The head of the 2 ← 0 band of ⁷Li⁶³Cu

For the ¹Σ⁺ state of ⁷Li⁶³Cu, let ρ = r/(2.315 Å) > 0 be the scaled bond length and z = 1 − 1/ρ. At rotational quantum number J, in cm⁻¹,

H_J = 0.4983(−d²/dρ² + J(J + 1)/ρ²) + V, V = 70900z² − 15000z³ − 63000z⁴ − 3000z⁵ + 340000z⁶.

The constant B = 0.4983 belongs to the reduced mass 6.3123 u. V was fitted to CCSD(T)/def2-TZVPP energies from 1.89 to 2.99 Å (rms error 1 cm⁻¹ about its unrounded minimum) and made to keep a single well outside that range; the rounded numbers define H_J.

Its eigenvalues are E(v, J), v = 0, 1, …. The R branch has lines R(J) = E(2, J + 1) − E(0, J). Find a J at which they stop rising and turn back, and prove it. All claims are about this model, not about experiment.

Bounds, including derived ones, are rounded outwards (lower ones down, upper ones up). Widths come from the rounded bounds, not all of which are printed.

An uncertified grid solution has rotational constants B₀ = 0.495897 and B₂ = 0.486319. With m = J + 1 the lines are then near 737.10 + 0.982216m − 0.009578m², highest at J ≈ 50.3. The centrifugal term −4Dm³, with D = 0.4983²/70900 = 3.50×10⁻⁶, moves this to 45.53, and the grid's own lines peak at J = 46. A proof needs opposite signs for

R(46) − R(45) = E(2, 47) − E(2, 46) − E(0, 46) + E(0, 45),
R(47) − R(46) = E(2, 48) − E(2, 47) − E(0, 47) + E(0, 46).

Upper bounds alone decide neither. Sharp lower bounds up to v = 2 need a rough one on v = 3. Sturm's theorem gives V ≥ 62500(z + 0.001)² − 1 on z < 1. This Kratzer potential has the exact levels 62500·1.001²·(1 − g/n²) − 1, with g = 62500/0.4983 = 125426.450 and n = v + ½ + √(g + (J + ½)²). Hence E(3, 45) ≥ 2206.1 (n = 360.566800), E(3, 46) ≥ 2249.2 (n = 360.695605), E(3, 47) ≥ 2293.2 (n = 360.827161) and E(3, 48) ≥ 2338.1 (n = 360.961466).

At J = 47, the 3 functions ρ^(375.4 + k) exp(−366ρ), k = 0, 1, 2, have Ritz values θ = 1288.4653, 1648.6209, 2003.9915, rounded up. The residuals (H − θᵢ)φᵢ of the Ritz vectors have the Gram matrix

G ≈ [4.4534, 0.68259, −1.0301; 0.68259, 19.054, −1.6963; −1.0301, −1.6963, 42.592].

The distances to 2293.2 are d = 1004.7, 644.58, 289.21. Lehmann's lower bounds are the eigenvalues of the matrix form of Temple's formula,

θᵢδᵢⱼ − Gᵢⱼ/√(dᵢdⱼ) ≈ [1288.4608, −0.0008, 0.0019; −0.0008, 1648.5913, 0.0039; 0.0019, 0.0039, 2003.8442],

namely E(0, 47) ≥ 1288.4608, E(1, 47) ≥ 1648.5913 and E(2, 47) ≥ 2003.8441.

The table's first two rows take their upper bounds from ρ^375.4 to ρ^377.4, times exp(−366ρ), and each later row adds one power at either end. Widths of enclosures are relative to 2B = 0.9966, the spacing of lines near the band's origin. Bounds that are not printed are kept to 7 decimals. Lehmann's times leave out optimizing the Kratzer potential and the exponents.

lower bounds | width of E(0, 47) | width of E(2, 47) | R(46) − R(45) | R(47) − R(46) | time
Kratzer | 1110% | 4670% | [−58, 58] | [−58, 58] | 200 ms
Lehmann, 3 functions | 0.45% | 15% | [−0.25, 0.18] | [−0.20, 0.22] | 20 ms
Lehmann, 5 functions | 0.0013% | 14% | [−0.14, 0.15] | [−0.17, 0.13] | 30 ms
Lehmann, 7 functions | 2.0×10⁻⁵% | 0.0052% | [0.00356, 0.00372] | [−0.019200, −0.019126] | 30 ms
Lehmann, 9 functions | 1.0×10⁻⁵% | 0.0013% | [0.003611, 0.003638] | [−0.019186, −0.019160] | 40 ms
Lehmann, 11 functions | 1.0×10⁻⁵% | 1.0×10⁻⁵% | [0.0036238, 0.0036243] | [−0.0191736, −0.0191732] | 40 ms

Both signs are first decided with 7 functions. The last row gives

J | E(0, J) | E(2, J + 1) | R(J)
45 | [1198.9940788, 1198.9940789] | [1959.6648171, 1959.6648173] | [760.6707382, 760.6707385]
46 | [1243.2758876, 1243.2758877] | [2003.9502500, 2003.9502501] | [760.6743623, 760.6743625]
47 | [1288.4611737, 1288.4611738] | [2049.1163627, 2049.1163628] | [760.6551889, 760.6551891]

So the R branch of ⁷Li⁶³Cu turns back at J = 46, about 23.6 cm⁻¹ above the band's origin. The rigid estimate 50.3 is 4 lines too late, and the corrected one, 45.53, names the right line.

Gaps and ratios use the printed bounds unless stated. Intermediate decimals and uncertified values are each rounded from full precision, but the formula for the lines and both estimates of J use the printed constants.